Slowest relaxation of a stirred mixture of 3 species

N particles react by
2A ⇌ 2B, k = 9 forward, 4 back
2A ⇌ B + C, k = 6 forward, 8 back
A + B ⇌ 2C, k = 1 forward, 6 back
A + C ⇌ B + C, k = 3 forward, 2 back
at rates k·nn′/N, or k·n(n − 1)/N for like reactants. Bound the master equation's least nonzero decay rate Δ, over all compositions, as N → ∞.

All bounds are rounded outwards (lower ones down, upper ones up). The percentage width comes from the printed bounds.

Write dp/dt = −Hp/N. Detailed balance holds at A:B:C = 2:3:1, so H is similar to a sum of positive terms hᵢⱼ, one for each pair of particles. Two particles: H = [[30,0,−8,−8], [0,3,0,−2], [−18,0,8,0], [−12,−3,0,10]] on AA,AC,BB,BC; H = [[1,−12], [−1,12]] on AB,CC. So a pair term has norm at most 38.195.

Upper bounds. The fractions obey a′ = −30a² − ab − 3ac + 8b² + 18bc + 6c², b′ = 24a² − ab + 3ac − 8b² − 10bc + 6c², c′ = 6a² + 2ab − 8bc − 12c². Near an equilibrium, linear observables are eigenfunctions up to an error of order 1/√N, so each nonzero eigenvalue x of the linearized dynamics is at least Δ. Its matrix is minus the Jacobian. For example, by composition A:B:C,
2:3:1 has [[63,−32,−30], [−48,30,6], [−15,2,24]]/3, x(x² − 39x + 236) = 0, so Δ ≤ (39 − √577)/2 ≤ 7.4896.

Lower bounds. H² sums products of pair terms that coincide (≥ 0), share one particle (T) or are disjoint (R ≥ 0). If T + tR ≥ κH for n particles and some fixed t, averaging over the n-subsets of N particles gives T + tR(n − 3)/(N − 3) ≥ κH(N − 2)/(n − 2). For large N the left side is at most H², so Δ ≥ κ/(n − 2). For n = 3, κ is the least generalized eigenvalue away from the zero mode. On the class of connected states on which H acts:
AAA,AAB,AAC,ABB,ABC,ACC,BBB,BBC,BCC,CCC: H = [[90,0,0,−8,−8,0,0,0,0,0], [0,32,0,0,0,−12,−24,−16,0,0], [0,0,36,0,−2,0,0,−8,−16,0], [−54,0,0,10,0,0,0,0,−12,0], [−36,0,−6,0,14,0,0,−4,0,−36], [0,−2,0,0,0,18,0,0,−4,0], [0,−18,0,0,0,0,24,0,0,0], [0,−12,−18,0,−3,0,0,28,0,0], [0,0,−12,−2,0,−6,0,0,32,0], [0,0,0,0,−1,0,0,0,0,36]], T = [[5400,0,0,−496,−512,0,0,32,96,288], [0,506,288,0,24,−444,−432,−320,48,0], [0,96,474,32,−50,48,0,−200,−448,72], [−3348,0,144,322,288,72,0,0,−348,0], [−2304,24,−150,192,314,0,0,−68,96,−1332], [0,−74,24,8,0,186,48,32,−148,0], [0,−324,0,0,0,216,384,0,0,0], [108,−240,−450,0,−51,144,0,520,0,108], [108,12,−336,−58,24,−222,0,0,704,0], [36,0,6,0,−37,0,0,4,0,864]], κ = −4.829
That proves nothing.

Lower bounds on Δ as n grows. Knabe's version uses only the n-particle gap ε and the pair term's norm, and the other columns are κ/(n − 2):
n | largest matrix | gap ε of H ≥ | Knabe (ε − 38.195)/(n − 2) | t = 0 | t = 1 | t = 100 | seconds
3 | 10 | 2.955 | none | fails (≈ −4.8) | fails (≈ −4.8) | fails (≈ −4.8) | 0.02
4 | 15 | 6.766 | none | fails (≈ −1.8) | fails (≈ −0.24) | 7.11 | 0.02
5 | 21 | 11.91 | none | fails (≈ −0.55) | 1.52 | 7.445 | 0.02
7 | 36 | 26.23 | none | 0.591 | 3.75 | 7.468 | 0.02
10 | 66 | 57.85 | 2.45 | 1.29 | 6.28 | 7.477 | 0.03
15 | 136 | 103.3 | 5.00 | 1.79 | 7.13 | 7.4826 | 0.08
25 | 351 | 178.3 | 6.09 | 2.16 | 7.29 | 7.4857 | 0.7

So 7.4857 ≤ Δ ≤ 7.4896, a width of 0.052% of the upper bound. A worst state (uncertified) at n = 25, t = 100 has mean composition 32:49:19%, against 33:50:17% for the best equilibrium above.